A two-dimensional donor in a magnetic field and a parabolic dot, with a flux line: moment bounds

In effective atomic units H = ½(p + A)² + (9/32)r² − 1/r in the continuum plane, with A_φ = r + (1/3)/r and no spin. Enclose E, the lowest level that goes as e^(imφ) with m = −1 and vanishes at the origin.

Bounds are rounded outwards (lower ones down, upper ones up). Gaps and percentages come from the printed numbers.

The radial potential is (2/9)/r² − 1/r − 2/3 + 0.78125r². Without the charge, the lowest radial function is g = r^(2/3) exp(−0.625r²), at 17/12. Write E = 17/12 − b. Then b > 0, and dropping the r² term gives b ≤ 1441/588.

The true radial function ψ is positive, so μⱼ = ∫rʲgψ dr are moments of a positive measure. Testing the equation against rʲg gives (b + 1.25j)μⱼ₊₁ = μⱼ + ½j(j + 4/3)μⱼ₋₁. From μ₀ = 1,
  μ₁ = 1/b
  μ₂ = (μ₁ + (7/6)μ₀)/(b + 1.25) = (12 + 14b)/[3b(5 + 4b)]
  μ₃ = (μ₂ + (10/3)μ₁)/(b + 2.5) = (124 + 108b)/[3b(5 + 4b)(5 + 2b)]
  μ₄ = (μ₃ + (13/2)μ₂)/(b + 3.75) = (2056 + 2876b + 728b²)/[3b(5 + 4b)(5 + 2b)(15 + 4b)]
  μ₅ = (μ₄ + (32/3)μ₃)/(b + 5) = (65688 + 76340b + 16008b²)/[9b(5 + 4b)(5 + 2b)(15 + 4b)(5 + b)]
  μ₆ = (μ₅ + (95/6)μ₄)/(b + 6.25) = (2215952 + 3428200b + 1302072b² + 138320b³)/[9b(5 + 4b)(5 + 2b)(15 + 4b)(5 + b)(25 + 4b)]

So every Hankel determinant of the moments is positive. Each is cleared of positive factors here, and solved within the interval left so far.
  μ₀μ₂ − μ₁²: −15 + 14b² > 0, so b ≥ 1.0350.
  μ₁μ₃ − μ₂²: 285 + 285b − 89b² − 98b³ > 0, so b ≤ 1.7348.
  3×3, from μ₀ to μ₄: 96750 − 174375b − 689100b² − 320700b³ + 327280b⁴ + 279248b⁵ + 50176b⁶ > 0, so b ≥ 1.2446.
  3×3, from μ₁ to μ₅: 81839250 + 250844625b + 247564200b² + 16429650b³ − 132071480b⁴ − 91931992b⁵ − 24095408b⁶ − 2220288b⁷ > 0, so b ≤ 1.3064.

To illustrate, take b a little off the final result. At b = 1.27, μ₁ to μ₆ are 0.787402, 0.775424, 0.901882, 1.18369, 1.72309 and 2.72140, and the matrix from μ₀ has pivots 1.00, 0.155, 0.0364 and −0.044. At b = 1.29, μ₁ to μ₇ are 0.775194, 0.764512, 0.883507, 1.16128, 1.68289, 2.66177 and 4.51482, and the matrix from μ₁ has pivots 0.775, 0.130, 0.0269 and −0.13. So both are excluded.

Exact root isolation continues this, with abs(b) taken at the last upper bound:
last moment | degree in b | b ≥ | b ≤ | gap/abs(b) | seconds
μ₂ | 2 | 1.0 | 2.5 | 1.2 | <0.001
μ₃ | 3 | 1.03 | 1.74 | 0.55 | 0.001
μ₄ | 6 | 1.24 | 1.74 | 0.39 | 0.003
μ₅ | 7 | 1.244 | 1.307 | 0.049 | 0.003
μ₆ | 12 | 1.275 | 1.307 | 0.025 | 0.006
μ₇ | 14 | 1.2758 | 1.2817 | 0.0046 | 0.008
μ₈ | 20 | 1.2791 | 1.2817 | 0.0020 | 0.01
μ₉ | 22 | 1.27919 | 1.27972 | 4.1e-4 | 0.02
μ₁₀ | 30 | 1.27951 | 1.27972 | 1.6e-4 | 0.03
μ₁₁ | 33 | 1.279516 | 1.279561 | 3.5e-5 | 0.04
μ₁₂ | 42 | 1.279544 | 1.279561 | 1.3e-5 | 0.1
μ₁₃ | 45 | 1.2795443 | 1.2795480 | 2.9e-6 | 0.1
μ₁₄ | 56 | 1.2795467 | 1.2795480 | 1.0e-6 | 0.2
So 0.1371186 ≤ E ≤ 0.1371200. First-order theory gives b ≈ √1.25·Γ(7/6)/Γ(5/3) ≈ 1.149, which understates the binding by 10%.